Checking a proposed bound for the transverse-field Ising model on a triangle with a tail

Each site has a spin ½ with Pauli matrices X, Y, Z, and a string is a product of these. A bound on the lowest eigenvalue E₀ is claimed by adding the numbered lines. Is the proof sound, and is the claim true?
  (a) H = −Z₁Z₂ − 2Z₁Z₃ − 2Z₂Z₃ − Z₃Z₄ − 3X₁ − 3X₂ − 3X₃ − 2X₄
    (1) −Z₁Z₂ − 2Z₁Z₃ − 2Z₂Z₃ ≥ −3, as the strings commute, and their product keeps the three terms from all being negative
    (2) −3X₁ ≥ −3
    (3) −3X₂ ≥ −3
    (4) −3X₃ − Z₃Z₄ ≥ −√10, as these anticommute
    (5) −2X₄ ≥ −2
    Claim: E₀ ≥ −11 − √10
  (b) H = Z₁Z₂ + Z₁Z₃ + Z₂Z₃ + Z₃Z₄ − 4X₁ − 4X₂ − 4X₃ − 4X₄
    (1) Z₁Z₂ + Z₁Z₃ + Z₂Z₃ ≥ −1, as one term is frustrated
    (2) −X₁ ≥ −1
    (3) −4X₂ ≥ −4
    (4) −4X₃ ≥ −4
    (5) −4X₄ + Z₃Z₄ ≥ −√17, as these anticommute
    Claim: E₀ ≥ −10 − √17
  (c) H = Z₁Z₂ + 4Z₁Z₃ + 4Z₂Z₃ + 4Z₃Z₄ − 4X₁ − 4X₂ − X₃ − 4X₄
    (1) Z₁Z₂ + 4Z₁Z₃ + 4Z₂Z₃ ≥ −7, as one term is frustrated
    (2) −4X₁ ≥ −4
    (3) −4X₂ ≥ −4
    (4) −X₃ ≥ −1
    (5) −4X₄ + 4Z₃Z₄ ≥ −4, as when one string is ±1 the rest have mean 0
    Claim: E₀ ≥ −20

Proved bounds are rounded outwards (lower ones down, upper ones up). Percentages come from the rounded numbers as printed.

(a) Line by line:
(1) (−Z₁Z₂)(−Z₁Z₃) = Z₂Z₃, so when the first two terms are negative the third is negative too. The least value is −5, not −3.
(2) (−3X₁)² = 9, so the minimum is −3.
(3) (−3X₂)² = 9, so the minimum is −3.
(4) (−3X₃ − Z₃Z₄)² = 10, so the minimum is −√10.
(5) (−2X₄)² = 4, so the minimum is −2.
The left sides add up to H. With line (1) corrected, the argument proves only E₀ ≥ −5 − 3 − 3 − √10 − 2 = −13 − √10 ≥ −16.1623, against the claimed −11 − √10 ≈ −14.1623.

For an upper bound, start from the state with X₁ = X₂ = X₃ = X₄ = 1. With c = cos θ and s = sin θ, U = exp(iθG/2) has U†PU = cP + i·sPG if P anticommutes with G. Apply U in turn for
  G = Y₂Z₃, c₁ = 24/25, s₁ = 7/25
  G = Y₁Z₃, c₂ = 12/13, s₂ = 5/13
  G = Z₁Y₂, c₃ = 40/41, s₃ = 9/41
  G = Z₃Y₄, c₄ = 40/41, s₄ = 9/41
Only products of the fixed strings have nonzero means in the starting state, so ⟨Z₁Z₂⟩ = s₁s₂c₃ + c₁s₃ = 4208/13325, ⟨Z₁Z₃⟩ = s₂ = 5/13, ⟨Z₂Z₃⟩ = s₁c₃ + c₁s₂s₃ = 944/2665, ⟨Z₃Z₄⟩ = s₄ = 9/41, ⟨X₁⟩ = c₂c₃ = 480/533, ⟨X₂⟩ = c₁c₃ − s₁s₂s₃ = 2433/2665, ⟨X₃⟩ = c₁c₂c₄ = 2304/2665, ⟨X₄⟩ = c₄ = 40/41. This gives ⟨H⟩ = −4208/13325 − 2·(5/13) − 2·(944/2665) − 9/41 − 3·(480/533) − 3·(2433/2665) − 3·(2304/2665) − 2·(40/41) ≤ −11.9983. That does not contradict the claim.

On any set of mutually anticommuting strings P, Σ⟨P⟩² ≤ 1, because the operator Σ⟨P⟩P has the mean Σ⟨P⟩² and squares to that same number. These inequalities can be added with weights. The weighted sets
  3 × {Z₁Z₂, X₁}
  2 × {Z₁Z₃, X₁}
  4 × {Z₁Z₃, X₃}
  5 × {Z₂Z₃, X₂}
  1 × {Z₂Z₃, X₃}
  3 × {Z₃Z₄, X₄}
add up to 3⟨Z₁Z₂⟩² + 6⟨Z₁Z₃⟩² + 6⟨Z₂Z₃⟩² + 3⟨Z₃Z₄⟩² + 5⟨X₁⟩² + 5⟨X₂⟩² + 5⟨X₃⟩² + 3⟨X₄⟩² ≤ 18. By Cauchy–Schwarz, with each squared coupling divided by its coefficient in that sum,
  ⟨H⟩² ≤ 18·(1/3 + 4/6 + 4/6 + 1/3 + 9/5 + 9/5 + 9/5 + 4/3) = 786/5,
so E₀ ≥ −12.5380. The claim is true, though its proof was not sound.

Hence −12.5380 ≤ E₀ ≤ −11.9983, a gap of 4.5% of the trial energy's depth below the spectrum's mean (at 0). Numerically (uncertified) E₀ ≈ −12.0182, so the lower bound has 96% of the slack.

(b) Line by line:
(1) (Z₁Z₂)(Z₁Z₃) = Z₂Z₃, so when the first two terms are negative the third is positive. The cheapest term to give up leaves −1.
(2) (−X₁)² = 1, so the minimum is −1.
(3) (−4X₂)² = 16, so the minimum is −4.
(4) (−4X₃)² = 16, so the minimum is −4.
(5) (−4X₄ + Z₃Z₄)² = 17, so the minimum is −√17.
The left sides add up to H − (−3X₁), not to H. With the missing term bounded by its size, the argument proves only E₀ ≥ −1 − 1 − 4 − 4 − √17 − 3 = −13 − √17 ≥ −17.1232, against the claimed −10 − √17 ≈ −14.1231.

For an upper bound, take these blocks side by side (unnormalized, with Z = 1 on ↑):
  3|↑↑↑⟩ + 4|↑↑↓⟩ + 4|↑↓↑⟩ + 4|↑↓↓⟩ + 4|↓↑↑⟩ + 4|↓↑↓⟩ + 4|↓↓↑⟩ + 3|↓↓↓⟩ on sites 1, 2 and 3, with ⟨X₁⟩ = ⟨X₂⟩ = ⟨X₃⟩ = 56/57, ⟨Z₃⟩ = 0, ⟨Z₁Z₂⟩ = ⟨Z₁Z₃⟩ = ⟨Z₂Z₃⟩ = −7/57
  |↑⟩ + |↓⟩ on site 4, with ⟨X₄⟩ = 1, ⟨Z₄⟩ = 0
A term's mean is the product of its parts' means in the blocks. This gives ⟨H⟩ = −7/57 − 7/57 − 7/57 − 4·(56/57) − 4·(56/57) − 4·(56/57) − 4 = −307/19 ≤ −16.1578. That is below the claimed bound, so the claim is false.

Hence −17.1232 ≤ E₀ ≤ −16.1578, a gap of 6.0% of the trial energy's depth below the spectrum's mean (at 0). Numerically E₀ ≈ −16.2281, so the lower bound has 93% of the slack.

(c) Line by line:
(1) (Z₁Z₂)(Z₁Z₃) = Z₂Z₃, so when the first two terms are negative the third is positive. The cheapest term to give up leaves −7.
(2) (−4X₁)² = 16, so the minimum is −4.
(3) (−4X₂)² = 16, so the minimum is −4.
(4) (−X₃)² = 1, so the minimum is −1.
(5) (−4X₄ + 4Z₃Z₄)² = 32, so the minimum is −4√2, not −4. It is reached where no one string is ±1.
The left sides add up to H. With line (5) corrected, the argument proves only E₀ ≥ −7 − 4 − 4 − 1 − 4√2 = −16 − 4√2 ≥ −21.6569, against the claimed −20.

For an upper bound, start from the state with X₁ = X₂ = X₃ = X₄ = 1. Apply U in turn for
  G = Y₁Z₃, c₁ = 4/5, s₁ = −3/5
  G = Z₃Y₄, c₂ = 4/5, s₂ = −3/5
  G = Y₂Z₃, c₃ = 4/5, s₃ = −3/5
Then ⟨Z₁Z₂⟩ = s₁s₃ = 9/25, ⟨Z₁Z₃⟩ = s₁ = −3/5, ⟨Z₂Z₃⟩ = s₃ = −3/5, ⟨Z₃Z₄⟩ = s₂ = −3/5, ⟨X₁⟩ = c₁ = 4/5, ⟨X₂⟩ = c₃ = 4/5, ⟨X₃⟩ = c₁c₂c₃ = 64/125, ⟨X₄⟩ = c₂ = 4/5. This gives ⟨H⟩ = 9/25 + 4·(−3/5) + 4·(−3/5) + 4·(−3/5) − 4·(4/5) − 4·(4/5) − 64/125 − 4·(4/5) = −16.952. That does not contradict the claim.

The weighted sets
  1 × {Z₁Z₂, X₁}
  3 × {Z₁Z₃, X₁}
  1 × {Z₁Z₃, X₃}
  4 × {Z₂Z₃, X₂}
  4 × {Z₃Z₄, X₄}
add up to ⟨Z₁Z₂⟩² + 4⟨Z₁Z₃⟩² + 4⟨Z₂Z₃⟩² + 4⟨Z₃Z₄⟩² + 4⟨X₁⟩² + 4⟨X₂⟩² + ⟨X₃⟩² + 4⟨X₄⟩² ≤ 13. By Cauchy–Schwarz,
  ⟨H⟩² ≤ 13·(1 + 16/4 + 16/4 + 16/4 + 16/4 + 16/4 + 1 + 16/4) = 338,
so E₀ ≥ −13√2 ≥ −18.3848. The claim is true, though its proof was not sound.

Hence −18.3848 ≤ E₀ ≤ −16.952, a gap of 8.5% of the trial energy's depth below the spectrum's mean (at 0). Numerically E₀ ≈ −16.9831, so the lower bound has 98% of the slack.